Ternary alloy on the sodalite net: how to share the energy among clusters

The infinite sodalite net has sites (2,1,0), (1,2,0), (2,0,1), (0,2,1), (1,0,2), (0,1,2), repeated with periods (2,2,2), (2,−2,2) and (−2,2,2), with metric R² = x² + y² + z². Each site holds an atom X, Y or Z. An X or Y has the energy −μ, and a pair of them has V, labelled by its symmetry class and species. Z has no energy.

class | R² | example | pairs per site
1 | 2 | (2,1,0) to (1,2,0) | 2
2 | 4 | (2,−1,0) to (2,1,0) | 1

Bound the ground-state energy per site, E₀, for (V₁_XX, V₁_YY, V₁_XY, V₂_XX, V₂_YY, V₂_XY, μ_X, μ_Y) = (3, 3, 3, 1, 1, 1, 1, 1), (3, 1, 1, 2, 1, 1, 5, 3) and (8, 3, 1, 4, 4, 2, 10, 7).

With θ and P the fractions of sites and of ordered pairs that hold those species, the energy per site is E = 2V₁_XX P₁_XX + 2V₁_YY P₁_YY + 4V₁_XY P₁_XY + V₂_XX P₂_XX + V₂_YY P₂_YY + 2V₂_XY P₂_XY − μ_X θ_X − μ_Y θ_Y. If a cluster's energy ε averages to E over its symmetry images, then E₀ ≥ min ε. Equal shares divide each coefficient by the number of such terms in the cluster. Optimized shares, from a linear program, move weight between terms that are congruent under the lattice's symmetries. Consistent marginals also allow differences of congruent products that are not in H, which average to zero too. Every bound is checked exactly on all states. The clusters need not be nested, and a site's letter also stands for its value.

sites | cluster | terms in θ_X, θ_Y, P₁_XX, P₁_YY, P₁_XY, P₂_XX, P₂_YY, P₂_XY | states up to symmetry
4 | a (2,0,−1), b (2,−1,0), c (2,1,0), d (2,0,1) | 4, 4, 4, 4, 8, 2, 2, 4 | 21
5 | a (2,0,−1), b (2,1,0), c (1,2,0), d (3,2,0), e (2,0,1) | 5, 5, 4, 4, 8, 2, 2, 4 | 63
7 | a (2,0,−1), b (2,−1,0), c (2,1,0), d (1,2,0), e (3,2,0), f (2,3,0), g (2,0,1) | 7, 7, 8, 8, 16, 4, 4, 8 | 513
8 | a (−2,0,−1), b (2,0,−1), c (−2,−1,0), d (2,−1,0), e (−2,1,0), f (2,1,0), g (−2,0,1), k (2,0,1) | 8, 8, 8, 8, 16, 4, 4, 8 | 549

The 4-site cluster can be checked by hand. The table below lists its states up to symmetry, with their sums of the terms in θ_X, θ_Y, P₁_XX, P₁_YY, P₁_XY, P₂_XX, P₂_YY, P₂_XY, and their energies.
For (3, 3, 3, 1, 1, 1, 1, 1), equal shares for (θ_X, θ_Y, P₁_XX, P₁_YY, P₁_XY, P₂_XX, P₂_YY, P₂_XY) are (−1/4, −1/4, 3/2, 3/2, 3/2, 1/2, 1/2, 1/2), which gives ε₁ ≥ −1/4.
For (3, 1, 1, 2, 1, 1, 5, 3), equal shares are (−5/4, −3/4, 3/2, 1/2, 1/2, 1, 1/2, 1/2), which gives ε₂ ≥ −3/2.
For (8, 3, 1, 4, 4, 2, 10, 7), equal shares are (−5/2, −7/4, 4, 3/2, 1/2, 2, 2, 1), which gives ε₃ ≥ −15/4.

abcd | sums of its terms | 4ε₁ | 4ε₂ | 4ε₃
ZZZZ | 0, 0, 0, 0, 0, 0, 0, 0 | 0 | 0 | 0
ZZZX | 1, 0, 0, 0, 0, 0, 0, 0 | −1 | −5 | −10
ZZZY | 0, 1, 0, 0, 0, 0, 0, 0 | −1 | −3 | −7
ZZXX | 2, 0, 1, 0, 0, 0, 0, 0 | 4 | −4 | −4
ZZXY | 1, 1, 0, 0, 1, 0, 0, 0 | 4 | −6 | −15
ZZYY | 0, 2, 0, 1, 0, 0, 0, 0 | 4 | −4 | −8
ZXXZ | 2, 0, 0, 0, 0, 1, 0, 0 | 0 | −6 | −12
ZXXX | 3, 0, 2, 0, 0, 1, 0, 0 | 11 | 1 | 10
ZXXY | 2, 1, 0, 0, 2, 1, 0, 0 | 11 | −5 | −15
ZXYZ | 1, 1, 0, 0, 0, 0, 0, 1 | 0 | −6 | −13
ZXYX | 2, 1, 1, 0, 1, 0, 0, 1 | 11 | −3 | −5
ZXYY | 1, 2, 0, 1, 1, 0, 0, 1 | 11 | −5 | −12
ZYYZ | 0, 2, 0, 0, 0, 0, 1, 0 | 0 | −4 | −6
ZYYX | 1, 2, 0, 0, 2, 0, 1, 0 | 11 | −5 | −12
ZYYY | 0, 3, 0, 2, 0, 0, 1, 0 | 11 | −3 | −1
XXXX | 4, 0, 4, 0, 0, 2, 0, 0 | 24 | 12 | 40
XXXY | 3, 1, 2, 0, 2, 1, 0, 1 | 24 | 4 | 11
XXYY | 2, 2, 1, 1, 2, 0, 0, 2 | 24 | 0 | 0
XYYX | 2, 2, 0, 0, 4, 1, 1, 0 | 24 | −2 | −10
XYYY | 1, 3, 0, 2, 2, 0, 1, 1 | 24 | −2 | −3
YYYY | 0, 4, 0, 4, 0, 0, 2, 0 | 24 | 0 | 12

For (3, 3, 3, 1, 1, 1, 1, 1), take species X at (2,0,1); species Y at (1,2,0), (0,1,2); otherwise species Z, with periods (4,0,0), (0,4,0), (0,0,4) (12-site cell). Its moments (θ_X, θ_Y, P₁_XX, P₁_YY, P₁_XY, P₂_XX, P₂_YY, P₂_XY) are (1/12, 1/6, 0, 0, 0, 0, 0, 0), so E₀ ≤ −1/4. The table gives a lowest state of each cluster under equal shares, and its lower bounds. Gaps, in brackets, are relative to the ordering energy (a uniformly random configuration’s energy minus this one’s), 22/9 + 1/4 = 97/36. Consistent marginals gain nothing over optimized shares on these clusters. An entry “same” repeats the bound to its left.

sites | lowest state | equal | optimized
4 | ZZZX | −1/4 | same
5 | ZZZXX | −2/5 (5.6%) | −1/3 (3.1%)
7 | ZZZZZXX | −2/7 (1.3%) | −1/4
8 | ZZZZZZXX | −1/4 | same

So E₀ = −1/4. On 5 sites equal shares pick ZZZXX, which, averaged over the cluster's symmetries, gives ⟨bˣ⟩ = 0 but ⟨aˣ⟩ = 1/2 (aˣ is 1 if a holds X, and otherwise 0), although these are congruent.

For (3, 1, 1, 2, 1, 1, 5, 3), take species Y at (1,2,0), (2,0,1), (0,3,2); species X at (3,2,0), (0,1,2), (2,0,3); otherwise species Z, with periods (4,0,0), (0,4,0), (0,0,4) (12-site cell). Its moments are (1/4, 1/4, 0, 0, 0, 0, 0, 1/4), so E₀ ≤ −3/2. Gaps, in brackets, are relative to the ordering energy, −7/9 + 3/2 = 13/18. Consistent marginals gain nothing over optimized shares on these clusters.

sites | lowest state | equal | optimized
4 | ZZXY | −3/2 | same
5 | XZXYY | −11/5 (97%) | −5/3 (23%)
7 | XZZXXZX | −13/7 (49%) | −3/2
8 | ZZZZXXYY | −3/2 | same

So E₀ = −3/2.

For (8, 3, 1, 4, 4, 2, 10, 7), take species Y at (3,2,0), (0,1,2), (2,0,3); species X at (2,3,0), (3,0,2), (0,2,3); otherwise species Z, with periods (4,0,0), (0,4,0), (0,0,4) (12-site cell). Its moments are (1/4, 1/4, 0, 0, 1/8, 0, 0, 0), so E₀ ≤ −15/4. Gaps, in brackets, are relative to the ordering energy, −13/9 + 15/4 = 83/36. Consistent marginals gain nothing over optimized shares on these clusters.

sites | lowest state | equal | optimized
4 | ZZXY | −15/4 | same
5 | XZXYY | −24/5 (46%) | −13/3 (25%)
7 | XYZXXYX | −33/7 (42%) | −15/4
8 | ZZZZXXYY | −15/4 | same

So E₀ = −15/4.

The linear programs for the two largest clusters took 0.2 s on 7 sites and 0.1 s on 8 sites.